Quenched free energy of a disordered gas of trimers on a chain

Rods cover three consecutive sites of an infinite chain without overlapping. A step adds a site, with weight u if a rod starts there or v if it is empty. Steps are independently of type A with (u, v) = (4, 2) or B with (u, v) = (1, 4), equally likely. Bound γ = lim ⟨ln Z⟩/N = −βf per step.

Bounds are rounded outwards (lower ones down, upper ones up), and the gaps between them come from the printed numbers.

The state is how many further sites are already covered, 0, 1 or 2. From the old state (row) to the new (column), the transfer matrices are A = [2 0 4; 1 0 0; 0 1 0] and B = [4 0 1; 1 0 0; 0 1 0].

By Jensen, averaging Z itself bounds γ from above: (1/2)A + (1/2)B = [6 0 5; 2 0 0; 0 2 0]/2 has the characteristic polynomial 2λ³ − 6λ² − 5 and top eigenvalue 3.2384, so γ ≤ 1.1751. Multiplying each type's matrix by some c > 0 only adds ⟨ln c⟩ to γ, but can improve this annealed bound (Morita). Annealing shifts the types' frequencies to 0.385 and 0.615, and c = (3, 2) counters that. It gives [14 0 14; 5 0 0; 0 5 0]/2, with eigenvalue 7.7318, and subtracting (1/2) ln 3 + (1/2) ln 2 leaves γ ≤ 1.1495. Such weights on runs of 2, 3 and 4 steps give 1.149084, 1.148997 and 1.1489862. From below, ln Z is convex in the entries' logarithms, so each entry may be replaced by its geometric mean: [2.8284 0 2; 1 0 0; 0 1 0] has eigenvalue 3.0442, and γ ≥ 1.1132.

End the product of matrices with the column e = (3, 1, 1), which doesn't change γ. A step M after the k steps W multiplies Z by a weighted mean of the ratios of WMe's components to We's, whatever came earlier. So the mean logarithms of the least and greatest ratio bound γ.
k = 0: Ae = (10, 3, 1): 1 to 10/3; Be = (13, 3, 1): 1 to 13/3. So ln 1 ≤ γ ≤ (1/2) ln(10/3) + (1/2) ln(13/3), or 0.000 ≤ γ ≤ 1.336.
k = 1: AAe = (24, 10, 3): 12/5 to 10/3; ABe = (30, 13, 3): 3 to 13/3; BAe = (41, 10, 3): 3 to 10/3; BBe = (53, 13, 3): 3 to 13/3. So (1/4) ln(12/5) + (3/4) ln 3 ≤ γ ≤ (1/2) ln(10/3) + (1/2) ln(13/3), or 1.042 ≤ γ ≤ 1.336.
k = 2: AAAe = (60, 24, 10): 12/5 to 10/3; AABe = (72, 30, 13): 3 to 13/3; ABAe = (94, 41, 10): 47/15 to 10/3; ABBe = (118, 53, 13): 59/15 to 13/3; BAAe = (99, 24, 10): 12/5 to 10/3; BABe = (123, 30, 13): 3 to 13/3; BBAe = (167, 41, 10): 167/53 to 10/3; BBBe = (215, 53, 13): 215/53 to 13/3. So 1.125 ≤ γ ≤ 1.336.
k = 3: AAAAe = (160, 60, 24): 12/5 to 8/3; AAABe = (196, 72, 30): 3 to 49/15; AABAe = (228, 94, 41): 47/15 to 19/6; AABBe = (288, 118, 53): 59/15 to 53/13; ABAAe = (238, 99, 24): 12/5 to 119/47; ABABe = (298, 123, 30): 3 to 149/47; ABBAe = (374, 167, 41): 167/53 to 187/59; ABBBe = (482, 215, 53): 215/53 to 241/59; BAAAe = (250, 60, 24): 12/5 to 250/99; BAABe = (301, 72, 30): 3 to 301/99; BABAe = (386, 94, 41): 47/15 to 41/13; BABBe = (485, 118, 53): 59/15 to 53/13; BBAAe = (406, 99, 24): 12/5 to 406/167; BBABe = (505, 123, 30): 3 to 505/167; BBBAe = (678, 167, 41): 167/53 to 41/13; BBBBe = (873, 215, 53): 215/53 to 53/13. So 1.125 ≤ γ ≤ 1.157.

Gaps are relative to the plain annealed bound's excess over the last row's midpoint, 0.0261.
k | sequences | γ ≥ | γ ≤ | gap | time
3 | 16 | 1.125 | 1.157 | 123% | <0.01 s
4 | 32 | 1.131 | 1.154 | 88% | <0.01 s
5 | 64 | 1.1481 | 1.1534 | 20% | <0.01 s
6 | 128 | 1.1483 | 1.1505 | 8.4% | <0.01 s
7 | 256 | 1.14836 | 1.14909 | 2.8% | <0.01 s
8 | 512 | 1.14885 | 1.14907 | 0.84% | <0.01 s
10 | 2,048 | 1.148972 | 1.148997 | 0.096% | 0.01 s
12 | 8,192 | 1.1489837 | 1.1489867 | 0.011% | 0.05 s
14 | 32,768 | 1.14898449 | 1.14898487 | 0.0015% | 0.2 s

The periodic chain AB = [8 4 2; 4 0 1; 1 0 0] grows at 1.1445 per step, below γ. Long pure stretches, with eigenvalues 2.5943 and 4.0606, give 1.1773, above γ.